Sums of squares for the gap of a 6-state chain with a matrix-product ground state

On an infinite chain with the states |0⟩, |1⟩, |2⟩, |3⟩, |4⟩, |5⟩, Ω has amplitudes ⋯A(s₁)A(s₂)⋯, where
A(0) = [[0,0,0], [0,1,0], [0,0,1]]
A(1) = [[0,0,0], [1,0,0], [0,0,0]]
A(2) = [[1,0,0], [0,−2,0], [0,0,0]]
A(3) = [[0,2,0], [0,0,0], [0,0,0]]
A(4) = [[0,0,0], [0,0,1], [0,0,0]]
A(5) = [[0,0,0], [0,0,0], [0,1,0]]
In H = Σhᵢ, each h projects 2 adjacent sites on the kernel of their density matrix in Ω. Bound the bulk gap Δ.

All bounds are rounded outwards (lower ones down, upper ones up). The percentage width comes from the printed bounds, as does the percentage after “at least”, which is rounded down.

The entries of A(s₁)A(s₂) give the 2-site states that occur in Ω:
(1,1): |22⟩ + 2|31⟩
(1,2): 2|23⟩ + 2|30⟩ − 4|32⟩
(1,3): 2|34⟩
(2,1): |01⟩ + |12⟩ − 2|21⟩
(2,2): |00⟩ − 2|02⟩ + 2|13⟩ − 2|20⟩ + 4|22⟩ + |45⟩
(2,3): |04⟩ − 2|24⟩ + |40⟩
(3,1): |51⟩
(3,2): |05⟩ + |50⟩ − 2|52⟩
(3,3): |00⟩ + |54⟩
They span 9 of 36 dimensions. Products of length 2 span all 3×3 matrices and 3 sites have exactly 9 zero-energy states. So on any longer stretch those differ only by their end indices, and Ω is the infinite chain's only one. The range of h, split into the parts P that it does not mix, is the orthogonal complement, spanned by these orthogonal vectors (squared norms in brackets):
P₁: φ₁ = |03⟩ (1); φ₂ = |10⟩ (1); φ₃ = |11⟩ (1); φ₄ = |14⟩ (1); φ₅ = |15⟩ (1); φ₆ = |25⟩ (1); φ₇ = |33⟩ (1); φ₈ = |35⟩ (1); φ₉ = |41⟩ (1); φ₁₀ = |42⟩ (1); φ₁₁ = |43⟩ (1); φ₁₂ = |44⟩ (1); φ₁₃ = |53⟩ (1); φ₁₄ = |55⟩ (1)
P₂: φ₁₅ = |02⟩ + |13⟩ (2); φ₁₆ = |00⟩ − |45⟩ − |54⟩ (3); φ₁₇ = |02⟩ − |13⟩ − 2|20⟩ (6); φ₁₈ = 2|00⟩ + |02⟩ − |13⟩ + |20⟩ + 4|45⟩ − 2|54⟩ (27); φ₁₉ = 8|00⟩ − 32|02⟩ + 32|13⟩ − 32|20⟩ − 54|22⟩ + 27|31⟩ + 16|45⟩ − 8|54⟩ (7101)
P₃: φ₂₀ = |01⟩ − |12⟩ (2); φ₂₁ = |01⟩ + |12⟩ + |21⟩ (3)
P₄: φ₂₂ = |04⟩ − |40⟩ (2); φ₂₃ = |04⟩ + |24⟩ + |40⟩ (3)
P₅: φ₂₄ = |05⟩ − |50⟩ (2); φ₂₅ = |05⟩ + |50⟩ + |52⟩ (3)
P₆: φ₂₆ = |23⟩ − |30⟩ (2); φ₂₇ = |23⟩ + |30⟩ + |32⟩ (3)

The transfer map E(X) = ΣA(s)XA(s)ᵀ is [[1,4,0], [1,5,1], [0,1,1]] on X₁₁,X₂₂,X₃₃, −2 on X₁₂ (likewise transposed), 0 on X₁₃ (likewise transposed) and 1 on X₂₃ (likewise transposed). From (x + 2)²x³(x − 1)³(x − 6) = 0 its top eigenvalue is λ = 6, with left eigenvector L = diag(1, 5, 1) and right R = diag(4, 5, 1). The next in modulus is −2, so the correlation length is 0.910.

Upper bound. Superpose, with phases zˣ = e^(ikx), the states in which site x has B in place of A, where B(0) = 0, B(1) = e₂₂, B(2) = e₁₂, B(3) = 0, B(4) = 0, B(5) = 0 in matrix units eᵢⱼ. A term of H feels only the copies with B under it, and each φ with N ≠ 0 contributes:
φ | N = ⟨φ|BA + zAB⟩ | tr(N†LNR)/‖φ‖²
φ₂ | e₂₂ | 25
φ₃ | e₂₁ | 20
φ₄ | e₂₃ | 5
φ₁₇ | −2e₁₂ | 10/3
φ₁₈ | e₁₂ | 5/27
φ₁₉ | 76e₁₂ | 28880/7101
φ₂₀ | 2e₂₂ | 50
φ₂₁ | e₁₁ − 2e₂₂ | 104/3
φ₂₃ | e₁₃ | 1/3
The sum 37500/263, over λ²tr(LR) = 1080, is the energy per site: 625/4734 at k = π. Copies 0,1,2,3 sites apart overlap by 1/6, −1/18, 1/54, −1/162, and the Fourier sum of all overlaps is the squared norm per site, 1/3. So Δ ≤ 0.397. The single mode Σₓe^(ikx)(Oₓ − ⟨O⟩)Ω with O = |1⟩⟨0| and k = π gives 0.544. Optimizing B on 1, 2 sites (45, 270 parameters, 0.2 s) gives Δ ≤ 0.3961, 0.3934 at k = π.

A short certificate, checked exactly, is M = {h₁,h₂} + ΣᵢΣ_P aᵢ(P) Pᵢ ≥ 0, where h = ΣP:
P | a₁, a₂ | 1 − Σa
P₁, P₃, P₆ | 0.35, 0.33 | 0.32
P₂ | 0.4, 0.28 | 0.32
P₄ | 0, 0.68 | 0.32
P₅ | 0.7, −0.02 | 0.32
The anticommutators have total weight 1 at distance 1, as in H², and farther terms commute and have products ≥ 0. So the translates of M add up to at most H² − 0.32H, and Δ ≥ 0.32.

Lower bounds. Let εₘ be the least nonzero level of m consecutive terms with open ends. Terms more than 1 apart commute, so their products are ≥ 0, and ‖h‖ ≤ 1. Squaring the block and adding its translates, as Knabe did, then gives Δ ≥ (mεₘ − 1)/(m − 1). Gosset and Mozgunov's weights j(m + 1 − j) on the terms give (25/18)(ε₃ − 3/10) at m = 3. More flexibly, a semidefinite program makes Σᵢⱼhᵢhⱼ/(m − |i − j|) − γΣhᵢ/m + Y⊗1 − 1⊗Y ≥ 0 on the block, where Y acts on the excited states of m − 1 terms, within each class of strings that they connect. Over all translates Y cancels and only distant products are missing, so H² ≥ γH and Δ ≥ γ.
m | largest matrix | εₘ ≥ | Knabe | Gosset–Mozgunov | unknowns in Y | γ | seconds
2 | 30 | 0.6266 | 0.2532 | 0.2532 | 41 | 0.339 | 0.2
3 | 140 | 0.5480 | 0.322 | 31/90 | 1268 | 0.3873 | 4

What mattered at m = 3. Each version of that inequality is limited by a worst block state (uncertified), whose products at distance 0, 1, … add up to about the best γ, in units of its energy. With Y = 0 it has 25, 50, 25% of its energy on successive terms (averaged over degenerate states), whereas Y forces equal shares.
version | % of its energy in the leading parts of h | products by distance | γ
Y = 0 | P₁: 51, P₃: 23, P₆: 23, P₂: 3 | 1.000, −0.679, 0.005 | 0.326
no products beyond distance 1 | P₁: 37, P₃: 28, P₆: 28, P₂: 7, the rest: <1 | 1.000, −0.636 | 0.363
full | P₁: 36, P₃: 29, P₆: 29, P₂: 6, the rest: <1 | 1.000, −0.619, 0.006 | 0.3873
The best trial state puts 36, 6, 29, <1, <1, 29% of its energy in P₁, P₂, P₃, P₄, P₅, P₆ (averaged over 2 degenerate ones).

So 0.3873 ≤ Δ ≤ 0.3934, a width of 1.6% of the upper bound. The level ε₃ exceeds Δ by at least 39%. A ring of 5 sites has gap 0.507 (uncertified), but these bounds are for the infinite chain.